The lowest Pᵉ level of three bosons on a centre of charge 10, by projecting the repulsion

Three identical spinless bosons of unit mass and charge −1 move around a fixed charge Z = 10. In the continuum and in atomic units, H = Σᵢ(pᵢ²/2 − 10/rᵢ) + Σᵢ<ⱼ 1/rᵢⱼ. The sector Pᵉ has L = 1 and even parity, with multiplets at E₁ ≤ E₂ ≤ …. Enclose E₁.

Bounds and ranges are rounded outwards (lower ends down, upper ends up), with the blocks' levels rounded down. The shares kept and each step's gap come from the printed numbers.

Without repulsion the orbitals lie at −50/n², and Pᵉ begins with 1s2p3p at −68.056; 1s2p4p at −65.625. So E₁ ≥ −68.056. As Z → ∞ the lowest level becomes 1s2p3p. The hydrogenic Slater integrals of 1s2p3p, in units of Z, are F⁰ = 59/243, G¹ = 112/2187 for 1s2p; F⁰ = 1783/16384, G¹ = 891/65536 for 1s3p; F⁰ = 36697/390625, F² = 2022/78125, G⁰ = 96768/9765625, G² = 110592/9765625 for 2p3p.

For a projector P on pair functions, Cauchy–Schwarz gives 1/r₁₂ ≥ P(P r₁₂ P)⁻¹P (Bazley). With a single function this replaces ⟨1/r₁₂⟩ by 1/⟨r₁₂⟩. At Z = 10 the three pairs of 1s2p3p Pᵉ are:
pair | number | ⟨1/r₁₂⟩ | ⟨r₁₂⟩ | share kept
1s2p P° | 1 | F⁰ + G¹/3 = 2.599 | 0.5108 | 75%
1s3p P° | 1 | F⁰ + G¹/3 = 1.134 | 1.258 | 70%
2p3p Pᵉ | 1 | F⁰ − F²/5 − G⁰ + G²/5 = 0.8112 | 1.379 | 89%
Summed over pairs, that keeps 3.48 of a repulsion of 4.54.

Let P cover all pairs from 1s, 2p–3p, so that a boson outside this set feels no repulsion. Lower all omitted orbitals of each l to the first of them, written for instance ≥4p (Fox). This comparison Hamiltonian splits into blocks. The inner block, with all three in the set, has one state, at −64.437. The others have infinitely degenerate levels. Here are the lowest few, one for each symmetry of the core, which is named by its largest component:
1s2p P° + ≥4p: −60.457 − 50/16 ≥ −63.582
1s + ≥3d, ≥3d: −50.000 − 50/9 − 50/9 ≥ −61.112
No such block undercuts −64.437, so E₁ ≥ −64.437.

Next we add hydrogenic shells or compact orbitals r^(l+j) exp(−8r), j = 0, 1, …, whose one-boson levels are also replaced by lower bounds. Compact (1,1) means one s and one p in all. At each step E₁ lies above the lesser of the two block columns, and below full CI in the same orbitals, all verified in interval arithmetic. Gaps are relative to 4.227, the best CI energy's rise above −68.056, and times leave out the integrals and the other moves.
step | added | states | inner block's lowest level | lowest other block | CI | gap | seconds | other moves tried, and their gaps
1 | 1s, 2p–3p | 1 | −64.437 | P° + ≥4p at −63.582 | −63.512 | 22% | 0.03 | –
2 | compact (1,1) | 6 | −64.149 | P° + ≥4p at −63.361 | −63.641 | 12% | <0.01 | 4p: 16%
3 | compact (2,2,1) | 34 | −63.985 | P° + ≥4p at −63.257 | −63.728 | 6.1% | 0.01 | 4p: 7.6%
4 | 4p | 55 | −63.961 | P° + ≥5p at −62.131 | −63.811 | 3.5% | <0.01 | compact (3,3,2,1): 3.7%; 3d: 5.6%
5 | compact (3,3,2,1) | 164 | −63.915 | P° + ≥5p at −62.109 | −63.821 | 2.2% | 0.03 | 5p: 3.3%; 3d: 3.1%
6 | compact (5,4,3,2) | 405 | −63.888 | P° + ≥5p at −62.095 | −63.826 | 1.5% | 0.06 | 5p: 2.1%; 3d: 1.9%
7 | compact (7,6,5,4,3) | 1791 | −63.864 | P° + ≥5p at −62.081 | −63.829 | 0.83% | 0.2 | 5p: 1.4%; 3d: 1.3%
8 | 3d | 2091 | −63.863 | P° + ≥5p at −62.081 | −63.829 | 0.80% | 0.7 | 5p: 0.83%
Thus −63.863 ≤ E₁ ≤ −63.829, from step 8.

These diagnostics are uncertified, and use unrounded values. The last CI state's repulsion of 3.91 comes mainly from the pair symmetries below. The fourth column is the share that the projection misses in each step's own CI state. The last is how far the lowest inner level, whichever state that then is, falls if this symmetry's repulsion is dropped.
symmetry | pairs | repulsion | missed at steps 1–8 | fall
P° | 2.00 | 3.22 | 22%, 6.1%, 3.5%, 3.1%, 2.0%, 1.5%, 0.97%, 0.96% | 3.40
Pᵉ | 1.00 | 0.688 | 11%, 5.6%, 3.6%, 2.8%, 1.9%, 0.91%, 0.14%, 0.025% | 0.709
In all 0.031 is missed, 99% of it in P° pairs, against a last gap of 0.034. Traces aside, the CI state (in brackets, the inner block's) has 1.000 (1.000) s and 2.000 (2.000) p bosons, and in unscreened orbitals it includes 92.1% (92.3%) 1s2p3p, 6.0% (5.9%) 1s2p4p and 0.41% (0.38%) 1s3p4p.

A core with L = 0 and even parity can't couple with a free boson to Pᵉ. The Pᵉ continuum starts at the lowest P° level of two bosons, which a separate calculation puts in [−60.056, −60.055]. So E₁ is bound by 3.773 to 3.808. With the inner block's next level in place of its lowest, the lower bound on E₂ first clears −63.829 at step 1, with −63.582, and reaches −62.172 at step 8, which proves E₂ − E₁ ≥ 1.657.

Beyond first order, Δ = E₁ + (49/72)Z² − 0.45435Z lies in [−0.351, −0.316]. Projection and CI at other charges give:
Z = 6 (1s, 2p–5p, 3d + 25 compact): E₁ in [−22.104, −22.089], Δ in [−0.331, −0.315]
Z = 18 (1s, 2p–4p, 3d + 25 compact): E₁ in [−212.712, −212.640], Δ in [−0.391, −0.318]